Weighted clusters for the spin-1/2 XXZ model on a six-coordinated trigonal net, J = (1, 1), Δ = −0.25

Spins 1/2 sit on an infinite six-coordinated trigonal net. Its 3D cell has three sites (A1 to A3), and A2(1,1,0) is A2 shifted by (1,1,0) cells. Each cell's nine bonds form two symmetry classes:
class 1, J₁ = 1: A1–A2, A1–A2(1,1,0), A1–A3(1,0,0), A1–A3(0,0,1), A2–A3, A2–A3(0,−1,1) (making a connected net)
class 2, J₂ = 1: A1–A2(0,1,0), A1–A3, A2–A3(0,−1,0) (making triangles)
H = Σ J (SˣᵢSˣⱼ + SʸᵢSʸⱼ + Δ SᶻᵢSᶻⱼ) counts each bond once, with Δ = −0.25 and ħ = 1. Bound the ground-state energy per site, e.

Bounds are rounded outwards (lower ones down, upper ones up), and a tiny safety margin can shift even round values. Gaps and percentages come from the printed numbers.

Let t₁, t₂ be the means of ⟨SˣSˣ + SʸSʸ⟩ over each class and z₁, z₂ those of ⟨SᶻSᶻ⟩ over each class. Then e = 2t₁ + t₂ − 0.5 z₁ − 0.25 z₂. One bond splits by its total Sᶻ, with levels −0.4375, 0.5625, −0.0625. Term by term, e ≥ −3 × 0.4375 = −1.3125.

Any state bounds e from above. These repeat a unit along the given cell vectors, perhaps with commuting or disjoint gates on top, so that interval arithmetic can evaluate them on the infinite lattice.
optimized unit | repeated by | e ≤
three unentangled spins | (1,0,0) (0,1,0) (0,0,1) | −0.375 + 10⁻⁶
three spins with 9 commuting gates exp(−iθSᶻSᶻ), one a bond, in local axes | (1,0,0) (0,1,0) (0,0,1) | −0.3808
one 15-site cluster | (2,1,−1) (1,0,1) (1,−1,−1) | −0.3789
one 15-site cluster joined by three 4-site and one 3-site gate | (1,1,−1) (1,0,1) (0,2,1) | −0.3814

For Anderson's cluster bound, spread one cell's total couplings, 6 for t₁, 3 for t₂, −1.5 for z₁ and −0.75 for z₂, over the matching terms in a cluster, to make an operator W. Averaged over its symmetry copies, ⟨W⟩ = 3e in the ground state, so e ≥ λ/3 for its lowest eigenvalue λ. The weights can be tuned, and other terms added with weights that cancel over equivalent places, since neither changes that average. These are six of 50 clusters tried with tuned weights, each the best trade-off of bound and simplicity in its size range, except IV, picked as a weaker contrast:
I, A1 with four of its six neighbours: A1, A3(1,0,0), A2(1,1,0), A2, A3(0,0,1)
II, A1 with its six neighbours: A1, A3, A2(0,1,0), A2, A3(0,0,1), A3(1,0,0), A2(1,1,0)
III, A1 with its six neighbours and two further sites: A1, A3, A2(0,1,0), A1(−1,0,0), A3(1,0,0), A2(1,1,0), A1(1,0,0), A2, A3(0,0,1)
IV, a class-2 triangle with six of its nine neighbours: A1, A3, A2(0,1,0), A1(0,1,0), A1(0,0,−1), A3(1,0,0), A3(0,1,0), A2(1,1,0), A2(0,1,−1)
V, a class-2 triangle with its nine neighbours: A1, A3, A2(0,1,0), A2, A1(−1,0,0), A3(0,0,1), A1(0,1,0), A1(0,0,−1), A3(1,0,0), A3(0,1,0), A2(1,1,0), A2(0,1,−1)
VI, a class-2 triangle with its nine neighbours and two further sites: A1, A3, A2(0,1,0), A2, A1(−1,0,0), A3(0,0,1), A2(1,1,0), A2(0,1,−1), A1(0,0,−1), A3(1,0,0), A2(1,1,−1), A1(0,1,0), A3(0,1,0), A2(0,2,0)

The table has certified lower bounds on e, with the number of free weights in brackets. The gap is from a row's best bound to the best trial state's energy, relative to that energy's magnitude, 0.3814.
cluster | sites | bonds by class | equal weights | tuned weights | added pair terms | added four-site terms | gap | seconds
I | 5 | 4+1 | −0.7612 | −0.4376 (2) | none free | none free | 15% | 0.1
II | 7 | 6+4 | −0.4886 | −0.4144 (8) | none free | −0.4141 (11) | 8.6% | 0.3
III | 9 | 8+6 | −0.5451 | −0.4133 (12) | −0.4097 (18) | not run | 7.4% | 0.8
IV | 9 | 6+6 | −0.5612 | −0.4376 (2) | none free | none free | 15% | 0.3
V | 12 | 12+6 | −0.4376 | −0.4054 (4) | −0.4052 (6) | not run | 6.2% | 1
VI | 14 | 14+8 | −0.5083 | −0.4050 (20) | −0.4032 (60) | not run | 5.7% | 32
On VI, tuned weights close 81% of the gap from −0.5083 and added pair terms 1.4%. The 7 sites of II beat the 9 of IV by 0.0235.

Number the sites of V from 1 to 12. Each row's terms share its weight evenly.
for | terms | equal weight | mean in a ground state of that W | tuned weight
t₁ | 1–4, 1–6, 2–4, 2–5, 3–5, 3–6 | 3 | −0.233 | 4.4
t₁ | 1–9, 1–11, 2–8, 2–12, 3–7, 3–10 | 3 | 0.000 | 1.6
t₂ | 1–2, 1–3, 2–3 | 1.5 | −0.033 | 2.282
t₂ | 7–10, 8–12, 9–11 | 1.5 | −0.500 | 0.718
z₁ | 1–4, 1–6, 2–4, 2–5, 3–5, 3–6 | −0.75 | −0.117 | −1.746
z₁ | 1–9, 1–11, 2–8, 2–12, 3–7, 3–10 | −0.75 | 0.000 | 0.246
z₂ | 1–2, 1–3, 2–3 | −0.375 | −0.017 | −0.458
z₂ | 7–10, 8–12, 9–11 | −0.375 | −0.250 | −0.292
Equal weights let t₂ be −0.500 on 7–10 but −0.033 on the equivalent 1–2. Tuning gives these two terms the weights 0.24 and 0.76, and both means become −0.142 in a mixture of the tuned W's lowest states. For total Sᶻ = 0, 1, 2, 3, 4, W's lowest levels are −1.2160, −1.2151, −1.2100, −1.2034, −1.0864, and no other sector goes below the least of them. With these rounded weights, interval Cholesky factorization proves W ≥ −1.2161, so e ≥ −0.4054.

The best lower bound is the table's entry for VI with added pair terms, whose certificate isn't printed. So −0.4032 ≤ e ≤ −0.3814, which is 0.0064 to 0.0282 below the unentangled state's −0.375. Diagonalizing 12 sites with periods (1,1,−1) (1,0,1) (1,−1,−1) gives an uncertified −0.3965.
uncertified mean | optimum of cluster VI | best trial state | difference × coefficient in e
t₁ | −0.1594 | −0.1300 | 0.0588
t₂ | −0.1187 | −0.1334 | −0.0147
z₁ | −0.0497 | −0.0140 | −0.0179
z₂ | −0.0380 | −0.0193 | −0.0047
The last column adds up to 0.0215, which differs from cluster VI's gap of 0.0218 owing to rounding.

Retuning cluster V, without added terms, at other values of Δ gives these bounds, beside its uncertified means:
Δ | e ≥ | t₁ | t₂ | z₁ | z₂
−0.85 | −0.6376 | 0.00 | 0.00 | 0.25 | 0.25
−0.65 | −0.4876 | 0.00 | 0.00 | 0.25 | 0.25
−0.45 | −0.3801 | −0.14 | −0.14 | −0.04 | −0.04
−0.05 | −0.4358 | −0.15 | −0.14 | −0.06 | −0.05
0.15 | −0.4700 | −0.15 | −0.14 | −0.06 | −0.06
0.55 | −0.5463 | −0.15 | −0.14 | −0.07 | −0.06
Used as a trial state at another Δ, the original ground state has energy e + (2z₁ + z₂)(Δ + 0.25), which can't be below that row's bound. Since e ≤ −0.3814, Δ = 0.55 gives 2z₁ + z₂ ≥ (−0.5463 + 0.3814)/0.8 ≥ −0.207 and Δ = −0.45 gives 2z₁ + z₂ ≤ (−0.3801 + 0.3814)/(−0.2) ≤ −0.006.